Exact dimer ground states of a spin-½ chain with two dimers per cell

Each cell n ∈ ℤ has spins aₙ, bₙ, cₙ and dₙ of length ½ (ħ = 1), in that order. With Tₙ = aₙ + bₙ and Uₙ = cₙ + dₙ,

H = D + λV, D = Σₙ [0.5 Tₙ² + 0.5 Uₙ²], V = Σₙ [cₙ·Tₙ₊₁ − dₙ·Uₙ₊₁ − bₙ·Uₙ + cₙ₊₁·Uₙ].

Singlets on these dimers have energy 0. Bracket the range −λ₋ ≤ λ ≤ λ₊ in which no state is lower.

Bounds are rounded outwards (lower ones down, upper ones up), but values after ≈ are rounded to the nearest. Percentages come from the printed bounds.

If C is a spin, or a sum of spins, outside a dimer of total spin T, and has length at most ℓ, then −r T²/2 ≤ C·T ≤ ℓ T²/2, with r = 1 for ℓ = ½ and ℓ + 1 otherwise, the triplet being the worst case. H ≥ 0 as long as each dimer's term in D pays for its terms in λV.

For λ > 0, the terms of V, grouped by dimer, obey cₙ₋₁·Tₙ ≥ −Tₙ²/2 and cₙ₊₁·Uₙ − (dₙ₋₁ + bₙ)·Uₙ ≥ −(1 + 1) Uₙ²/2, so λ₊ ≥ 1/2. H is also the sum of the translates of

0.5 T₂² + 0.2 U₁² + 0.3 U₂² + λ[c₁·T₂ − d₁·U₂ − b₂·U₂ + c₂·U₁],

which on c₁…d₂ first turns negative at |λ| = 1.0346 for total spin 0, 0.6167 for 1 and 0.9163 for 2 (and no sooner for any other), so λ₊ ≥ 0.616.

Any state with ⟨λV⟩ < 0 wins once |λ| > ⟨D⟩/|⟨V⟩|. Trial states that gained little or nothing are left out. As a product state that repeats every two cells, couple a₁ with b₁ to a singlet, so that ⟨a₁·b₁⟩ = −3/4; couple b₂ + c₂ (spin 1) with c₁ to total spin ½, pointing up, so that, for example, ⟨c₁·b₂⟩ = −1/2, ⟨bᶻ₂⟩ = 1/3 and ⟨cᶻ₁⟩ = −1/6; point d₁, d₂ up and a₂ down. Per cell this has ⟨D⟩ = 13/12 and ⟨V⟩ = −17/18, so λ₊ ≤ 39/34 ≈ 1.1471. The best state of a finite run, with singlets elsewhere, gives λ₊ ≤ 1.1388 on c₁…d₂ (total spin 1), 1.0377 on a₁…d₂ (1), 0.8834 on c₁…d₃ (1) and 0.8613 on a₁…d₃ (1). Matrix-product states of bond dimension χ give λ₊ ≤ 0.74692/0.89610 ≤ 0.8336 (χ = 4), 0.54620/0.69871 ≤ 0.7818 (χ = 8), 0.30539/0.40412 ≤ 0.7557 (χ = 16) and 0.27224/0.36133 ≤ 0.7535 (χ = 32). The shares printed above for c₁…d₂ are rounded, so its optimized bound below is higher. Sharing each term among its copies in a cluster, equally or optimally, gives these lower bounds on λ₊:

best cluster tried of each length | equal shares | optimized | short of 0.7535 by | time
c₁…d₂ | 0.610 | 0.617 | 18% | 0.04 s
c₁…a₃ | 0.610 | 0.617 | 18% | 0.03 s
a₁…d₂ | 0.617 | 0.626 | 17% | 0.05 s
d₁…d₃ | 0.5819 | 0.632 | 16% | 0.09 s
c₁…d₃ | 0.6109 | 0.693 | 8.0% | 0.3 s
b₁…d₃ | 0.619 | 0.693 | 8.0% | 0.8 s
a₁…d₃ | 0.629 | 0.696 | 7.6% | 5 s

So 0.696 ≤ λ₊ ≤ 0.7535. The lower bound comes from the row a₁…d₃, and the upper from the state with χ = 32, by separate certificates that are not printed.

For λ < 0, the terms of −V, grouped by dimer, obey −cₙ₋₁·Tₙ ≥ −(1/2) Tₙ²/2 and (dₙ₋₁ + bₙ)·Uₙ − cₙ₊₁·Uₙ ≥ −(2 + 1/2) Uₙ²/2, so λ₋ ≥ 2/5. H is also the sum of the translates of

0.5 T₂² + 0.2 U₁² + 0.3 U₂² + λ[c₁·T₂ − d₁·U₂ − b₂·U₂ + c₂·U₁],

which on c₁…d₂ first turns negative at |λ| = 1.6000 for total spin 0, 0.5912 for 1 and 1.0918 for 2 (and no sooner for any other), so λ₋ ≥ 0.591.

As a product state that repeats every two cells, couple a₁ + c₁ (spin 1) with b₁ to total spin ½, pointing up, so that, for example, ⟨a₁·b₁⟩ = −1/2, ⟨aᶻ₁⟩ = 1/3 and ⟨bᶻ₁⟩ = −1/6; likewise a₂ + c₂ with b₂, pointing up; couple d₁ with d₂ to a singlet, so that ⟨d₁·d₂⟩ = −3/4. Per cell this has ⟨D⟩ = 1 and ⟨V⟩ = 25/24, so λ₋ ≤ 24/25 ≈ 0.9600. Finite runs give λ₋ ≤ 0.9267 on a₁…d₂ (total spin 1), 0.8215 on c₁…d₃ (1) and 0.8000 on a₁…d₃ (1). Matrix-product states give λ₋ ≤ 0.77788/0.99683 ≤ 0.7804 (χ = 4), 0.57900/0.78295 ≤ 0.7396 (χ = 8), 0.33519/0.46670 ≤ 0.7183 (χ = 16) and 0.30301/0.42304 ≤ 0.7163 (χ = 32). Clusters give these lower bounds on λ₋:

best cluster tried of each length | equal shares | optimized | short of 0.7163 by | time
c₁…d₂ | 0.577 | 0.591 | 17% | 0.03 s
c₁…a₃ | 0.577 | 0.591 | 17% | 0.04 s
a₁…d₂ | 0.605 | 0.605 | 16% | 0.05 s
d₁…d₃ | 0.528 | 0.619 | 14% | 0.1 s
c₁…d₃ | 0.581 | 0.661 | 7.7% | 0.3 s
c₁…a₄ | 0.581 | 0.661 | 7.7% | 1 s
a₁…d₃ | 0.610 | 0.667 | 6.9% | 5 s

So 0.667 ≤ λ₋ ≤ 0.7163. The lower bound comes from the row a₁…d₃, and the upper from the state with χ = 32, by separate certificates that are not printed.